A particle in a wavy disc with the harmonic 1

A hard wall follows (ρ cos t, ρ sin t), with ρ = 1 + 0.3 cos t. Bound the lowest eigenvalue λ of the continuum −∇² inside.

Bounds, including those on the sums u and v, are rounded outwards (lower ones down, upper ones up). Percentages come from the printed bounds.

The area is 1.045π, so Faber–Krahn gives λ ≥ 5.534. In polar coordinates, these two sums solve −∇²ψ = k²ψ exactly, for k = 2.34 and 2.37:

u = J₀(2.34r) + 0.75 J₁(2.34r) cos θ + 0.06 J₂(2.34r) cos 2θ + 0.03 J₃(2.34r) cos 3θ
v = J₀(2.37r) + 0.77 J₁(2.37r) cos θ + 0.06 J₂(2.37r) cos 2θ + 0.03 J₃(2.37r) cos 3θ

Along the part of the wall that symmetry doesn't repeat, with each term rounded to three decimals and left out if that gives zero:

t | r | u on the wall | v on the wall
0° | 1.300 | −0.274 + 0.242 + 0.029 + 0.009 = 0.006 | −0.286 + 0.237 + 0.029 + 0.010 = −0.010
15° | 1.290 | −0.266 + 0.241 + 0.025 + 0.007 = 0.007 | −0.279 + 0.236 + 0.025 + 0.007 = −0.011
30° | 1.260 | −0.242 + 0.233 + 0.015 = 0.006 | −0.255 + 0.230 + 0.015 = −0.010
45° | 1.212 | −0.200 + 0.211 − 0.006 = 0.005 | −0.214 + 0.210 − 0.006 = −0.010
60° | 1.150 | −0.138 + 0.167 − 0.014 − 0.008 = 0.007 | −0.154 + 0.167 − 0.014 − 0.008 = −0.009
75° | 1.078 | −0.059 + 0.095 − 0.023 − 0.005 = 0.008 | −0.075 + 0.096 − 0.024 − 0.005 = −0.008
90° | 1.000 | 0.034 − 0.025 = 0.009 | 0.018 − 0.026 = −0.008
105° | 0.922 | 0.134 − 0.109 − 0.020 + 0.003 = 0.008 | 0.118 − 0.111 − 0.020 + 0.003 = −0.010
120° | 0.850 | 0.230 − 0.217 − 0.011 + 0.004 = 0.006 | 0.216 − 0.222 − 0.011 + 0.004 = −0.013
135° | 0.788 | 0.315 − 0.309 + 0.002 = 0.008 | 0.301 − 0.317 + 0.002 = −0.014
150° | 0.740 | 0.379 − 0.376 + 0.009 = 0.012 | 0.367 − 0.387 + 0.009 = −0.011
165° | 0.710 | 0.420 − 0.417 + 0.014 − 0.002 = 0.015 | 0.408 − 0.429 + 0.014 − 0.002 = −0.009
180° | 0.700 | 0.434 − 0.430 + 0.016 − 0.002 = 0.018 | 0.422 − 0.443 + 0.016 − 0.002 = −0.007

A fine grid with a bound on the second derivative proves u ≥ 0.0050 and v ≤ −0.0067 on the whole wall. As v(0) = 1, a nodal domain of v lies inside, so λ ≤ 2.37² = 5.6169. If u were negative somewhere inside, that nodal domain would have the level 2.34², and so by Faber–Krahn an area of at least 1.056π. The area 1.045π is too small. So u is positive, and by Barta λ ≥ 2.34² = 5.4756, which falls short of the first bound. Linear programs for the coefficients, which must leave a margin for the gaps in the grid, give:

highest order | lower | upper | gap/upper | time
0 | 3.4 | 11.9 | 71% | 0.2 s
1 | 5.34 | 5.79 | 7.8% | 0.5 s
2 | 5.48 | 5.60 | 2.1% | 0.4 s
4 | 5.531 | 5.547 | 0.29% | 0.6 s
7 | 5.5380 | 5.5398 | 0.032% | 0.9 s